Casimir bounds for Ni₇ as a centred octahedron

All 7 sites are Ni²⁺ (s = 1). H = Σ J Sᵢ·Sⱼ over 18 bonds (model values, cm⁻¹):
J = 8 on 1–2, 1–3, 1–4, 1–5, 2–3, 2–5, 2–6, 3–4, 3–6, 4–5, 4–6, 5–6
J = −8 on 1–7, 2–7, 3–7, 4–7, 5–7, 6–7
Bound E₀, the lowest of its 2187 energies, by splitting H into solvable pieces.

Bounds are rounded outwards (lower ones down, upper ones up). Gaps come from the printed bounds.

If H is a sum of pieces, E₀ is at least the sum of their lowest eigenvalues. S(A) sums the spins on the sites A, so S(A)² = Σ s(s+1) + 2Σ Sᵢ·Sⱼ. Two such spins of sizes a and b, coupled to c (written a ⊗ b → c), have S(A)·S(B) = [c(c+1) − a(a+1) − b(b+1)]/2. Images are under the 48 symmetries generated by (1 2)(4 6), (3 5) and (2 3)(4 5).

Minimizing each bond, E₀ ≥ −12×8×1×(1 + 1) − 6×8×1×1 = −240. That would need S₁·S(2,3,4,5) = −4×2 = −8, below its minimum −5.

A star is a site with some of its neighbours. A linear program shares the couplings among stars:
  4 S₁·S(2,3,4,5) ≥ −4×1×(4 + 1) = −20 [6 images]
  −8 S₁·S₇ ≥ −8×1×1 = −8; likewise S₂·S₇, S₃·S₇, S₄·S₇, S₅·S₇ and S₆·S₇
Pairs in several pieces get their full J: 2×4 = 8 on 1–2 (and pairs equivalent by symmetry). So E₀ ≥ −6×20 − 6×8 = −168. No weights do better: ⟨Sᵢ·Sⱼ⟩ = −1.25 on 1–2, 1–3, 1–4, 1–5, 2–3, 2–5, 2–6, 3–4, 3–6, 4–5, 4–6, 5–6; 1 on 1–7, 2–7, 3–7, 4–7, 5–7, 6–7 obeys all such inequalities at this energy. But it makes S(1,2,3)² = 6 + 2×(−3×1.25) = −1.5, below its minimum 0.

Adding triangles and tetrahedra:
  2 S(1,2,3)² ≥ 0 [8 images]
  −8 S₁·S₇ ≥ −8×1×1 = −8; likewise S₂·S₇, S₃·S₇, S₄·S₇, S₅·S₇ and S₆·S₇
Pairs in several pieces get their full J: 2×4 = 8 on 1–2 (and pairs equivalent by symmetry). Subtract the squares' s(s+1) terms, 48×2 = 96. So E₀ ≥ −6×8 − 96 = −144. Bicliques such as S(1,6)·S(2,3,4,5,7) gain nothing.

S(A)², S(B)² and S(A)·S(B) commute, so mixed pieces are solvable too, bonded or not:
  −8 S₇·S(1…6) + 4 S(1…6)² is least at 1 ⊗ 1 → 2: −8×1 + 4×2 = 0
  −8 S₁·S₆ ≥ −8×1×1 = −8; likewise S₂·S₄ and S₃·S₅
Pairs in several pieces get their full J: 8 − 8 = 0 on 1–6 (and pairs equivalent by symmetry). Subtract the squares' s(s+1) terms, 24×2 = 48. So E₀ ≥ −3×8 − 48 = −72.

Any state's mean energy bounds E₀ from above. A collinear state with 2, 4 down frustrates 1–3, 1–5, 2–7, 3–6, 4–7, 5–6 and gives −12×8 + 6×8 = −48. In a coupled state Sᵢ acts as gᵢS(A) (projection theorem), with g = 1 at first. Joining A to B adds the energy K times the product S(A)·S(B), where K = Σ J gᵢgⱼ over the bonds between them:
  Align S(1,6) to 2: g = 1/2.
  Align S(2,4) to 2: g = 1/2.
  Align S(3,5) to 2: g = 1/2.
  S(1,6) with S(3,5), 2 ⊗ 2 → 2: product (6 − 6 − 6)/2 = −3, K = 4×8×(1/2)×(1/2) = 8, energy −24; g scales by 1/2 and 1/2.
  S(1,3,5,6) with S(2,4), 2 ⊗ 2 → 0: product (0 − 6 − 6)/2 = −6, K = 8×8×(1/4)×(1/2) = 8, energy −48.
So E₀ ≤ −24 − 48 = −72, with S = 1 carried by S₇.

method | certified E₀ | relative gap to −72.000
18 bonds | ≥ −240.000 | 233%
+ 213 stars | ≥ −168.000 | 133%
+ 28 triangles and tetrahedra | ≥ −144.000 | 100%
+ 156 bicliques | ≥ −144.000 | 100%
4 pieces as above | ≥ −72.000 | 0
SDP, ⟨O†O⟩ ≥ 0 for O linear in the spins (3 moments, <0.1 s) | ≥ −104.001 | 44%
SDP, O quadratic (20 moments, <0.1 s) | ≥ −73.001 | 1.4%
collinear | ≤ −48.000 | 33%
coupled | ≤ −72.000 | 0

The bounds meet: E₀ = −72 cm⁻¹ exactly, and the coupled state minimizes every piece of the last split at once.